The quadrupole moment Θ_zz of OF from density matrices under an energy cap

OF has a bond of 1.35 Å, with z pointing from O to F. Ĥ is the Coulomb Hamiltonian of 9 electrons (8 more are frozen) in 8 orbitals: 1π⁴ 5σ² 2π³ of Hartree–Fock (ROHF) in cc-pVTZ, and the 3 virtual combinations with the largest summed exchange integrals with them. Its rounded integrals define a finite-basis problem, not the continuum one. Energies are in mEh, with totals counted from E(ROHF) = −174.186 Eh. The spin-averaged Fock levels are 1π −773/−735, 5σ −728 (53% on F), 2π −560/−284, 6σ 936 (58% on O) and 1δ 5849. Percentages are uncertified weights of orbitals on atoms and, below, of vectors in excitations i → a of the ROHF determinant (only the largest are listed).

ψ is the lowest of 588 ²B₂ states (in C₂v), and A is the quadrupole moment Θ_zz, ½Σq(3z² − r²) over all charges q, about the centre of nuclear charge (in ea₀²). Operators are projected on these states. Enclose ⟨A⟩ in ψ by semidefinite programs over the 319 elements of the spin-averaged one- and two-electron density matrices, given the electron number N, the spin S and an upper bound U on the energy. Only the mean of S² is imposed, which is weaker than working in the state of largest S_z. Bounds are rounded outwards. Widths are taken from the printed bounds; other table entries, intermediate steps and diagnostics use unrounded values.

The one-electron matrix of A has the rounded eigenvalues −2.948, −1.783, −1.628, −1.623, −1.263, −1.262, −0.986, −0.968, and the nuclei and frozen electrons add 14.611. Filling the unrounded ones from either end with 5 up spins and 4 down spins gives A₋ = −2.62 ≤ A ≤ A₊ = 4.03. Shell by shell, ROHF gives 14.611 (nuclei and frozen electrons) − 4×1.001 (1π) − 2×2.873 (5σ) − 3×1.608 (2π) ≈ 0.04. Every state has ⟨O†O⟩ ≥ 0 for O ~ aa (D), a†a† (Q) and a†a (G), and ⟨O†O + OO†⟩ ≥ 0 for aaa (T1) and a†aa (T2). For O ~ a†a that keep its spin and spatial symmetry, the eigenstate ψ also obeys 5 Brillouin equations ⟨[Ĥ, O]⟩ = 0 (B) and, being the lowest, stability, ⟨[O†, [Ĥ, O]]⟩ ≥ 0 (St). So ⟨A⟩ lies between the extremes of A over all density matrices that pass these tests and have ⟨Ĥ⟩ ≤ U; no gap is needed. With U = −46.69, from full CI, verified dual solutions give these intervals, whose widths are in units of 0.0456, the distance from ROHF's 0.0374 to the uncertified true 0.0830:
conditions | largest block | seconds | energy ≥ | ⟨A⟩ | width
D and occupations ≤ 2 | 13 | 0.24 | −6241 | [−2.44, 2.95] | 120
DQ | 13 | 0.31 | −178 | [−0.29, 0.72] | 22
DQG | 18 | 0.77 | −51.5 | [0.02, 0.16] | 3.1
DQG + B | 18 | 0.76 | −51.5 | [0.056, 0.125] | 1.5
DQG + T1 + T2 | 132 | 22 | −47.38 | [0.059, 0.110] | 1.1
DQG + T1 + T2 + B | 132 | 25 | −47.38 | [0.073, 0.096] | 0.50

B removes 51% of the DQG width. It cannot raise the energy bound, since the relaxed set is closed under orbital rotations. T1 and T2 take the distance from that bound to U from 4.81 to 0.69, for which a square-root law predicts a width of 0.14×√(0.69/4.81) ≈ 0.053; it is 0.051. Keeping occupations between 0 and 2, DQG + B gives [0.00, 0.21] without D, [−0.12, 0.39] without Q and [−0.21, 0.69] without G.

On states of this N and S, with the squares O†O sorted by O's spin, the DQG certificates read, with rounded multipliers, A − 0.02 ⪰ 0.00705(U − Ĥ) + squares, whose mean in ψ includes 35% from singlet G, 25% from singlet Q and 21% from triplet G; and 0.16 − A ⪰ 0.00722(U − Ĥ) + squares, whose mean in ψ includes 45% from singlet G, 19% from singlet Q and 18% from triplet G. DQG's extreme one-electron density matrices (uncertified) differ most in:
element | of A | at the minimum | in ψ | at the maximum
1π–2π | 0.168 | −0.019 | 0.064 | 0.127
5σ–6σ | 0.286 | −0.043 | 0.016 | 0.088
2π (one orbital) | −1.581 | 1.011 | 1.010 | 1.086
1π (one orbital) | −1.015 | 1.995 | 1.989 | 1.973
The minimum has |⟨[Ĥ, O]⟩| = 150 for the rotation of 5σ into 6σ, and a violated doublet T2 condition, led by a†(2π) a(5σ) a(6σ). The maximum has |⟨[Ĥ, O]⟩| = 180 for the rotation of 5σ into 6σ, and a violated doublet T2 condition, led by a†(2π) a(5σ) a(6σ).

Looser caps give these intervals, beside the extremes over genuine states under the same cap:
cap U | all ²B₂ states (uncertified) | DQG | DQG + B | DQG + B + St
none | – | [−2.62, A₊] | [−2.53, 3.50] | [−1.63, 3.13]
0 (ROHF) | [−0.13, 0.29] | [−0.15, 0.38] | [−0.04, 0.35] | [−0.04, 0.35]
−46.3 (CISD) | [0.064, 0.102] | [0.01, 0.16] | [0.055, 0.127] | [0.055, 0.127]
−46.69 (full CI) | [0.0801, 0.0859] | [0.02, 0.16] | [0.056, 0.125] | [0.056, 0.125]

With no cap, B and St leave 72% of DQG's interval, and B alone 91%. The ROHF value, 0.0374, is first excluded by DQG + B, and DQG + T1 + T2 + B proves that correlation in this space raises ⟨A⟩ by 0.035 to 0.059 ea₀². ⟨A⟩ is positive, as DQG is the first to prove.